Ground state of 24 particles with the Riesz repulsion 1/r² in a 2D Mexican-hat trap

24 identical classical particles move in 2 dimensions, each with the energy U = ρ⁴/4 − ρ² at distance ρ from the centre. Each of the 276 pairs adds v = 1/r², with r the straight-line distance. Enclose the lowest energy E₀ over all configurations.

Bounds, including the cost of any other n, are rounded outwards (lower ones down, upper ones up). Gaps come from the printed bounds.

The tangent in r² at r = 2.55 gives v ≥ 0.30757 − 0.023651r² (rounded outwards). As Σ_pairs r² ≤ 24 Σρ², each particle is left with U − 0.567624ρ² ≥ −2.4575, and E₀ ≥ 25.9. A regular 24-gon at ρ = 2.11 has the distances 0.551, 1.092, 1.615, 2.11, 2.569, 2.984, 3.348, 3.655, 3.899, 4.076, 4.184, 4.22. Unrounded, they give v = 3.296, 0.8383, 0.3834, 0.2246, 0.1515, 0.1123, 0.08922, 0.07487, 0.06579, 0.06018, 0.05713, 0.05615, with U = 0.5032, so E₀ ≤ 141.3.

The best of 600 numerical descents (one mirror line), with its particles grouped by ρ, and with distances and energies from the unrounded positions:
particles | ρ | azimuths φ (°) | nearest r | ΣU | Σv within
1 | 0.003 | 336 | 1.264 | −1×10⁻⁵ | 0
8 | 1.27 to 1.28 | 22 67 112 156 200 245 290 336 | 0.93 to 0.95 | −7.708 | 12.985
15 | 2.11 to 2.2 | 0 24 48 72 96 120 144 169 192 217 241 265 288 312 336 | 0.892 | 11.566 | 29.983
Pairs between rows add 4.945 (1 with 2), 3.223 (1 with 3), 39.391 (2 with 3). The total, verified and rounded up, gives E₀ ≤ 94.39.

Let K(x, x′) = Σ_m K_m(ρ, ρ′) cos m(φ − φ′). If each K_m is a positive semidefinite form in a few functions of ρ, then Σ_ij K, with i = j included, is a sum of squares. Subtracting it and sharing the one-body terms among the pairs gives E₀ ≥ 276 min [v − 2K(x, x′) + W(x) + W(x′)] with W = [U − K(x, x)]/23. With functions adapted to the trial configuration above, a semidefinite program picks K at sampled positions, and the minimum is then bounded rigorously on small cells, and far out by the growth of U. Its dual, the relaxed optimum, is a pair distribution that no configuration need have. The table gives its (uncertified) particle count and mean ρ in zones cut midway between the rows above. Gaps are relative to 24a|v′(a)| = 60.2, with a = 0.893 the median nearest distance.
functions for m = 0, 1, … | relaxed optimum | lower bound | gap | seconds
3 2 2 1 1 | 0.83 at 0.35, 1.5 at 0.91, 21.67 at 1.94 | 68.2 | 44% | 5.5
4 3 2 2 2 1 1 1 | 0.25 at 0.31, 3.94 at 0.98, 19.81 at 1.96 | 82.0 | 21% | 6.5
6 4 4 3 3 3 2 2 1 1 1 1 | 0.78 at 0.43, 7.06 at 1.19, 16.16 at 2.12 | 92.02 | 3.9% | 12
8 6 6 5 5 5 4 4 3 3 2 2 2 1 1 1 1 | 1.01 at 0.02, 8.06 at 1.28, 14.93 at 2.16 | 94.18 | 0.35% | 21
10 9 8 8 7 7 6 6 5 5 5 4 4 4 3 3 2 2 2 2 1 1 1 | 1 at ≈0, 7.98 at 1.27, 15.02 at 2.16 | 94.22 | 0.28% | 67

A harmonic costs nothing on a thin ring where its own sum vanishes. On the trial's largest row, the unrounded angles give Σ_ij cos m(φ − φ′) = 0.004, 1×10⁻⁵, 2×10⁻⁸, 1×10⁻⁸, 4×10⁻⁶, 0.0006, 0.03, 0.04, 0.0005, 2×10⁻⁶, 2×10⁻⁸, 5×10⁻⁶, 0.002, 0.73 for m = 1 to 14. Most of the best kernel's gap of 0.17 is lost in passing from sampled positions to whole cells.

The number n of particles with ρ < 0.625 is 1 in the trial and 1 in the best kernel's relaxed optimum. Once n is fixed, pairs with two, one or no particles there can have separate minima. For n = 1 a new kernel gives 23 × 0.3417 + 253 × 0.3414 ≥ 94.23. One more kernel is made for n = 0 and one for n = 2 to 24 together (138 s in all), and each n takes the best bound from any kernel, the earlier ones included:
n | E, at least
0 | 94.70
1 | 94.23
2 | 94.58
3 | 95.06
4 to 24 | 95.56
Every ground state thus has n = 1, and any other n costs at least 0.19 more. In all, 94.23 ≤ E₀ ≤ 94.39, a gap of 0.27% against the tangent's 114%.